Pairing of 38 active nucleons in orbits of a spherical Nilsson potential: quasi-spin bounds

Above a frozen core, the model keeps five levels (0j15/2, 0i11/2, 1g9/2, 0k17/2, 1g7/2) at ε = 0, 0.4, 1.5, 5.5, 5.8 MeV, with room for Ω = 8, 6, 5, 9, 4 time-reversed pairs. All 38 nucleons are paired (seniority 0). With p_j pairs in level j, and S₊ = Σ S_j₊ creating a pair in any state,
H = 0.8 p₂ + 3 p₃ + 11 p₄ + 11.6 p₅ − G S₊S₋, G = 0.5 MeV.
Bound the lowest energy E in this sector.

Bounds are rounded outwards (lower ones down, upper ones up), and the terms that go into them to the safe side. Gaps come from the printed numbers, unless stated otherwise.

The levels are quasi-spins 4, 3, 5/2, 9/2, 2, with S_j₊S_j₋ = p_j(Ω_j − p_j + 1). The Fermi sea p = (8, 6, 5, 0, 0) gives E ≤ 19.8 − 0.5·(8·1 + 6·1 + 5·1) = 10.3. The total quasi-spin is ≤ 16, so its Casimir gives S₊S₋ ≤ 19·14 = 266 and E ≥ 19.8 − 0.5·266 = −113.2. The state φ that attains 266 fills each level to 19/32, and has energy (19/32)·165.2 − 133 ≤ −34.9.

Pair vibrations (RPA). Close the lowest three levels, with 19 pairs and energy 19.8. Let b = S_j₋/√Ω_j above and S_j₊/√Ω_j below. Then b†b is at most the number of excitations and [b, b†] ≤ 1, so Bogoliubov's sum of squares for true bosons, if stable, still bounds H from below. Give the bosons the coupling 0.15, and bound the other 0.35 of G by the Casimir. The modes solve
8/z + 6/(z − 0.8) + 5/(z − 3) + 9/(11 − z) + 4/(11.6 − z) = 1/0.15.
At z = 6.01 the left side is at most 1.332 + 1.152 + 1.662 + 1.804 + 0.716 < 1/0.15, so this chemical potential is stable, and the roots below that are ≤ 0.38, 1.89 and 6.01. Their shifts from the closed levels give the zero-point energy, so E ≥ 19.8 − (0.38 − 0) − (1.89 − 0.8) − (6.01 − 3) − 0.35·266 ≥ −77.8.

Cauchy–Schwarz. Here the hole ordering S₊S₋ = S₋S₊ + 6 does better. With weights w = 0.22, 0.18, 0.16, 0.3, 0.14 of sum 1, S₋S₊ ≤ Σ S_j₋S_j₊/w_j, so H ≥ Σ f_j(p_j) − 3 with convex f_j:
f₁ = −(0.5/0.22)(p + 1)(8 − p), increments −13.6, −9.1, −4.5, 0, 4.5, 9.1, 13.6, 18.2
f₂ = 0.8 p − (0.5/0.18)(p + 1)(6 − p), increments −10.3, −4.8, 0.8, 6.4, 11.9, 17.5
f₃ = 3 p − (0.5/0.16)(p + 1)(5 − p), increments −6.4, −0.1, 6.1, 12.4, 18.6
f₄ = 11 p − (0.5/0.3)(p + 1)(9 − p), increments −0.7, 2.7, 6.0, 9.3, …, 26.0
f₅ = 11.6 p − (0.5/0.14)(p + 1)(4 − p), increments 4.5, 11.6, 18.7, 25.9
The 19 smallest increments end at 11.6 (next: 11.9) and give p = (6, 4, 3, 4, 2), so E ≥ −31.82 − 24.58 − 16 + 2.33 + 1.77 − 3 ≥ −71.3.

Barta. No off-diagonal element of H is positive, so E is at least the least local energy Hψ/ψ of any ψ > 0. With the amplitude Π x_j^p_j on each placement of the 19 pairs, Hψ/ψ = Σ 2ε_j p_j − G[19 + (Σ p_j/x_j)(Σ (Ω_j − p_j) x_j)]. For x = 1, 0.96, 0.87, 0.51, 0.51, the five lowest of the 1,261 fillings p and the highest are
(8, 6, 5, 0, 0): 19.8 − 0.5·(19 + 20·6.63) ≥ −56.0
(0, 6, 0, 9, 4): 150.2 − 0.5·(19 + 31.7402·12.35) ≥ −55.3
(1, 5, 0, 9, 4): 149.4 − 0.5·(19 + 31.7·12.31) ≥ −55.3
(0, 5, 1, 9, 4): 152.4 − 0.5·(19 + 31.848·12.44) ≥ −55.2
(2, 4, 0, 9, 4): 148.6 − 0.5·(19 + 31.66·12.27) ≥ −55.2
(2, 6, 5, 2, 4): 88.2 − 0.5·(19 + 25.762·9.57) ≥ −44.6
So E ≥ −56.0.

Two-level pieces. Write H as a sum of four pieces, each with one step of the spectrum and a share of G, so that E is at least the sum of their minima. With q pairs above level k, a piece is tridiagonal in q, for two quasi-spins that Perron–Frobenius makes maximal.
k | piece | quasi-spins | q | lowest ≥
1 | 0.8 q − 0.025 S₊S₋ | 4, 12 | 11 to 19 | 3.74
2 | 2.2 q − 0.095 S₊S₋ | 7, 9 | 5 to 18 | −4.80
3 | 8 q − 0.365 S₊S₋ | 19/2, 13/2 | 0 to 13 | −46.09
4 | 0.6 q − 0.015 S₊S₋ | 14, 2 | 0 to 4 | −3.19
Piece 4 has diagonal (−2.85, −2.43, −1.95, −1.41, −0.81) and off-diagonal −0.015·(√760, √1188, √1224, √832). Shifted by 3.19, its pivots are 0.340, 0.257, 0.200, 0.404, 1.9 > 0.
Summing all four, E ≥ −50.34.

The projected BCS state (S₁₊ + 0.95 S₂₊ + 0.83 S₃₊ + 0.49 S₄₊ + 0.47 S₅₊)¹⁹|0⟩/19! has a squared norm of about 6019, the t¹⁹ coefficient of (1 + t)⁸ (1 + 0.9025 t)⁶ (1 + 0.6889 t)⁵ (1 + 0.2401 t)⁹ (1 + 0.2209 t)⁴. It has ⟨p⟩ ≈ 6.01, 4.39, 3.37, 3.68, 1.55 and, from unrounded values, Σ 2ε_j⟨p_j⟩ ≤ 72.0884 and ⟨S₊S₋⟩ ≥ 239.9094, so E ≤ 72.0884 − 0.5·239.9094 ≤ −47.866. Barta's least and greatest local energies Hψ/ψ for a converged ψ > 0 (1,261 components, 30 ms) give −47.878 ≤ E ≤ −47.877, with ⟨p⟩ ≈ 6.01, 4.39, 3.37, 3.67, 1.55. That upper bound is a gain of 58.177 MeV on the sea, of which this projected state misses 0.019%.

The column G = 0.5 gives the gap from each lower bound above to −47.877, as a share of that gain. The other two use their own gains, and retuned, unrounded bounds.
method | G = 0.125 | G = 0.5 | G = 2 | time
Casimir | 4497% | 112% | 18% | <1 ms
bosons | 11% | 51% | 9.3% | 0.1 s
Cauchy–Schwarz | 332% | 40% | 25% | 40 ms
Barta | 672% | 14% | 0.49% | 50 ms
two-level pieces | 58% | 4.2% | 0.16% | 50 ms